Contact forces on a line: energy bounds for AAB, ABB and AABB with masses 2 : 1

Particles on a continuous line, at zero total momentum, have H = Σpᵢ²/2mᵢ − Σgᵢⱼ δ(xᵢ − xⱼ), with ħ = 1, masses m_A = 2 and m_B = 1, and couplings g_AA = 1, g_AB = 1 and g_BB = 1. Like particles are bosons. Bound the bottom E of the spectrum of AAB, ABB and AABB, and test its stability.

Bounds given as decimals are rounded outwards (lower ones down, upper ones up), and decimal values of ε down. Percentages come from the printed numbers.

Pairs. If the kinetic energy is shared out as Σaᵢⱼpᵢⱼ², with pᵢⱼ conjugate to xᵢ − xⱼ, each attractive pair contributes at least −g²/4a. With μ the reduced mass, the naive a = 1/[2μ(N − 1)], for N particles, drops the pairs' overall motion, and Hall and Post's a = (mᵢ + mⱼ)/(2μΣm) does not. Their optimized version also mixes spectators' momenta into each pᵢⱼ (particles are numbered alphabetically). Percentages are gaps to the best upper bound, relative to its size.
For AAB, the attractive pairs AA and AB get a = (1/4, 3/8) and E ≥ −1 + 2 × (−2/3) = −7/3 (51%), or a = (2/5, 9/20) and E ≥ −5/8 + 2 × (−5/9) = −125/72 (12%). With p₁₂ = (p₁ − p₂)/2 and p₁₃ = (p₁ − p₃)/2 + (1/7)p₂, the shares can be a = (0.3818, 0.4631), rounded down, and E ≥ −1.735 (12%).
For ABB, the attractive pairs AB and BB get a = (3/8, 1/2) and E ≥ 2 × (−2/3) − 1/2 = −11/6 (50%), or a = (9/16, 1/2) and E ≥ 2 × (−4/9) − 1/2 = −25/18 (14%). With p₁₂ = (p₁ − p₂)/2 + (1/8)p₃ and p₂₃ = (p₂ − p₃)/2, the shares can be a = (0.5289, 0.5867), rounded down, and E ≥ −1.372 (12%).
For AABB, the attractive pairs AA, AB and BB get a = (1/6, 1/4, 1/3) and E ≥ −3/2 + 4 × (−1) − 3/4 = −25/4 (81%), or a = (1/3, 3/8, 1/3) and E ≥ −3/4 + 4 × (−2/3) − 3/4 = −25/6 (21%). With p₁₂ = (p₁ − p₂)/2, p₁₃ = (p₁ − p₃)/2 + (1/8)(p₂ + p₄) and p₃₄ = (p₃ − p₄)/2, the shares can be a = (0.2890, 0.3750, 0.4140), rounded down, and E ≥ −4.136 (20%).

Orderings. Cut space into the orderings of the particles, and split each contact's g into shares y and y′ for the two orderings that meet there. In one ordering, give the particles numbers u that step up by y from left to right. Completing the squares |∂ᵢΨ + 2mᵢuᵢΨ|², with Σmu shifted to 0, absorbs those shares and leaves the energy ε = −2[Σmu² − (Σmu)²/Σm], so E ≥ min ε. One choice is y = g/2. Another is Barta's, 2mᵢuᵢ = −∂ᵢ ln ψ for ψ = exp(−Σκᵢⱼ|xᵢ − xⱼ|) with κ = μg, and then ε is ψ's local energy. Mirror images are counted together.
For AAB, κ = 1 (AA) and 2/3 (AB).
ordering | ε for y = g/2 | 2mu from ψ | its ε
AAB | −7/5 | −5/3, 1/3, 4/3 | −29/18
ABA | −2 | −5/3, 0, 5/3 | −25/18
Halving is limited by ABA, where u = (0, 1/2, 1) and E ≥ −2[9/4 − (5/2)²/5] = −2 (29%). Barta's choice is limited by AAB, and gives E ≥ −29/18 (4.0%).
For ABB, κ = 2/3 (AB) and 1/2 (BB).
ordering | ε for y = g/2 | 2mu from ψ | its ε
ABB | −11/8 | −4/3, 1/6, 7/6 | −41/36
BAB | −1 | −7/6, 0, 7/6 | −49/36
Halving is limited by ABB, where u = (0, 1/2, 1) and E ≥ −2[5/4 − (3/2)²/4] = −11/8 (13%). Barta's choice is limited by BAB, and gives E ≥ −49/36 (11%).
For AABB, κ = 1 (AA), 2/3 (AB) and 1/2 (BB).
ordering | ε for y = g/2 | 2mu from ψ | its ε
AABB | −41/12 | −7/3, −1/3, 5/6, 11/6 | −41/12
ABAB | −11/3 | −7/3, −1/2, 1, 11/6 | −41/12
ABBA | −19/4 | −7/3, −1/2, 1/2, 7/3 | −107/36
BAAB | −11/4 | −11/6, −1, 1, 11/6 | −139/36
Halving is limited by ABBA, where u = (0, 1/2, 1, 3/2) and E ≥ −2[23/4 − (9/2)²/6] = −19/4 (37%). Barta's choice is limited by BAAB, and gives E ≥ −139/36 (12%).

Best shares. Maximizing min ε, with y + y′ ≥ g at each contact, is a convex problem, whose solution is rounded here. The last column compares its multipliers with the orderings' probabilities in the best one-term trial state shown below, each rounded so that they add up to 1. For AAB:
ordering | y | ε | probability
AAB | 0.5, 0.56 | −1.550 | 0.731 / 0.723
ABA | 0.44, 0.44 | −1.549 | 0.269 / 0.277
So E ≥ −1.550, and with six decimals in y, E ≥ −1.54951 (0.061%, 0.05 s).
For ABB:
ordering | y | ε | probability
ABB | 0.447, 0.5 | −1.222 | 0.613 / 0.636
BAB | 0.553, 0.553 | −1.224 | 0.387 / 0.364
So E ≥ −1.224, and with six decimals in y, E ≥ −1.2223 (0.11%, 0.01 s).
For AABB:
ordering | y | ε | probability
AABB | 0.5, 0.508, 0.5 | −3.460 | 0.342 / 0.337
ABAB | 0.39, 0.492, 0.617 | −3.462 | 0.320 / 0.325
ABBA | 0.383, 0.5, 0.383 | −3.456 | 0.112 / 0.122
BAAB | 0.61, 0.5, 0.61 | −3.459 | 0.226 / 0.216
So E ≥ −3.462, and with six decimals in y, E ≥ −3.4596 (0.090%, 0.02 s).

Upper bounds. The state exp(−Σ c × gap between neighbours) is continuous if each rate c depends only on the two groups that the gap separates, and an ordering then has weight Π1/c, as does its mirror image.
For AAB, ψ has c = 5/3 (A|AB) and 4/3 (B|AA), and the weighted mean of its ε gives E ≤ −65/42. Rates (1.7, 1.3) give −1.54808, and a sum of six such terms gives −1.54856 (0.08 s).
For ABB, ψ has c = 4/3 (A|BB) and 7/6 (B|AB), and the weighted mean of its ε gives E ≤ −1.219. A sum of six such terms gives −1.2209 (0.05 s).
For AABB, ψ has c = 7/3 (A|ABB), 11/6 (B|AAB), 8/3 (AA|BB) and 17/6 (AB|AB), and the weighted mean of its ε gives E ≤ −3.451. Rates (2.4, 1.8, 2.7, 2.8) give −3.4534, and a sum of six such terms gives −3.4565 (2.0 s).

Result. The same method bounds the fragments, whose energies are the break-up thresholds. For AAB, −1.54951 ≤ E ≤ −1.54856. The thresholds obey E(AA) ≥ −1/2 and E(AB) ≥ −1/3, so AAB is stable by at least 1.0. For ABB, −1.2223 ≤ E ≤ −1.2209. The thresholds obey E(AB) ≥ −1/3 and E(BB) ≥ −1/4, so ABB is stable by at least 0.88. For AABB, −3.4596 ≤ E ≤ −3.4565. The thresholds obey E(AAB) ≥ −1.5496, E(ABB) ≥ −1.2223, E(BB) + E(AA) ≥ −0.7500 and E(AB) + E(AB) ≥ −0.6667, so AABB is stable by at least 1.9.